The monomer–dimer gas on a three-dimensional net with coordination 6 and 8

The infinite net has sites A, B and C in each cell (r₁,r₂,r₃). The bonds are A–A(0,1,0), A–B, A–B(1,0,0), A–C(0,0,−1), A–C(0,−1,−1), B–B(0,1,0), B–C, B–C(−1,0,0), B–C(0,−1,0), B–C(−1,−1,0) and their translates, where a bare letter means cell 0. Dimers cover bonds, no two sharing a site, with activity z = 2. Bound the pressure p = lim (ln Z)/N per site.

Bounds are rounded outwards (lower ones down, upper ones up), and the gaps between them come from the printed numbers.

By Heilmann–Lieb the matching polynomial's roots are real, with squares x ≤ 4(8 − 1) = 28. So p is the mean of g(x) = ½ ln(1 + 2x), whose derivatives alternate in sign. By Godsil, ⟨xᵏ⟩ counts closed walks of length 2k on the tree of self-avoiding paths.

From A, the paths of 1, 2, … steps number 6, 34, 198, 1102, 5990, and the closed walks of 2, 4, … steps 6, 6² + 4×5 + 2×7 = 70, 6³ + 2×6×34 + 4×5² + 2×7² + 198 = 1020, then 16654 and 290884.
From B, the paths of 1, 2, … steps number 8, 44, 244, 1340, 7304, and the closed walks of 2, 4, … steps 8, 8² + 6×5 + 2×7 = 108, 8³ + 2×8×44 + 6×5² + 2×7² + 244 = 1708, then 29244 and 525556.
From C, the paths of 1, 2, … steps number 6, 38, 208, 1144, 6272, and the closed walks of 2, 4, … steps 6, 6² + 2×5 + 4×7 = 74, 6³ + 2×6×38 + 2×5² + 4×7² + 208 = 1126, then 18914 and 336390.
With three rings of 3 bonds per cell, the mean first departs from that on the tree of all non-reversing paths at k = 3: 3872/3 − 6×3/3 = 3854/3.

For k = 0, 1, …, the moments mₖ = ⟨xᵏ⟩ begin 1, 20/3, 84, 3854/3, 21604, 1152830/3, 7092366, 134363070. The means of (28 − x)xᵏ begin 64/3, 308/3, 3202/3, 43100/3, 661906/3, 11002142/3.

A Gauss, Radau or Lobatto rule replaces the spectrum by a few weighted nodes with the same moments up to order K, fixing none, one or both ends of x's range as nodes. The others are the roots of a polynomial that is orthogonal under the weight which vanishes at those ends. The rule integrates a Hermite interpolant of g, whose remainder has one sign, so rules with a node at 0 give lower bounds and the others upper bounds.
K = 1: Lobatto gives (16/21) g(0) + (5/21) g(28), so p ≥ 0.481.
   Gauss gives g(20/3), so p ≤ 1.332.
K = 2: Radau gives (89/189) g(0) + (100/189) g(63/5), so p ≥ 0.863.
   Radau gives 0.9200 g(77/16) + (89/1113) g(28) ≈ 1.087 + 0.162, so p ≤ 1.249.
K = 3: Lobatto gives 0.4092 g(0) + 0.5610 g(1601/154) + 0.02981 g(28) ≈ 0 + 0.864 + 0.060, so p ≥ 0.924.
   Gauss, from the roots of 178x² − 3261x + 6788, gives 0.68427 g(2.3946) + 0.3157 g(15.93) ≈ 0.6008 + 0.5513, so p ≤ 1.153.
K = 4: Radau, from the roots of 3394x² − 81258x + 369827, gives 0.3061 g(0) + 0.48688 g(6.1112) + 0.2070 g(17.83) ≈ 0 + 0.6285 + 0.3728, so p ≥ 1.001.
   Radau, from the roots of 9172x² − 147682x + 251833, gives 0.6261 g(1.939) + 0.3625 g(14.16) + 0.01141 g(28) ≈ 0.4961 + 0.6123 + 0.0231, so p ≤ 1.132.
K = 5: Lobatto, from the roots of 251833x² − 5488404x + 21817751, gives 0.2795 g(0) + 0.4691 g(5.231) + 0.24704 g(16.563) + 0.004328 g(28) ≈ 0 + 0.5721 + 0.4360 + 0.0087, so p ≥ 1.016.
   Gauss, from the roots of 113203x³ − 3335460x² + 23788817x − 23841594, gives 0.49923 g(1.194) + 0.35453 g(9.296) + 0.14624 g(18.97) ≈ 0.305 + 0.527 + 0.268, so p ≤ 1.100.

Gaps are relative to the last row's midpoint, p ≈ 1.07, and K = 9 is skipped.
K | p ≥ | p ≤ | gap/p
6 | 1.040 | 1.093 | 5.0%
7 | 1.045 | 1.081 | 3.4%
8 | 1.054 | 1.078 | 2.2%
10 | 1.060 | 1.071 | 1.0%
These rules and 10 exact moments took 4 s. The Mayer series begins 20/3 − 84 + 15416/9 − 43208 ≈ −41572, with growing terms. Over a range of z, K = 8 gives:
z | p ≥ | p ≤
1/2 | 0.5895 | 0.5911
1 | 0.8091 | 0.8164
2 | 1.054 | 1.078
4 | 1.317 | 1.369
8 | 1.589 | 1.682
20 | 1.958 | 2.118

The covered share of the sites is ρ = ⟨zx/(1 + zx)⟩. Its derivatives in x alternate too, and the rules without the top node are Padé approximants. These are the first few.
ρ ≤ 20z/(3 + 20z) ≤ 0.9303
ρ ≥ 100z/(15 + 189z) ≥ 0.5089
ρ ≤ (3560z + 20364z²)/(534 + 9783z + 20364z²) ≤ 0.8722
ρ ≥ (67880z + 769872z²)/(10182 + 243774z + 1109481z²) ≥ 0.6514
ρ ≤ (2264060z + 38182044z² + 71524782z³)/(339609 + 10006380z + 71366451z² + 71524782z³) ≤ 0.8308
K = 10 gives 0.751 ≤ ρ ≤ 0.786. The Bethe approximation, which ignores rings, gives p ≈ 1.0672, and that is not excluded by the bounds.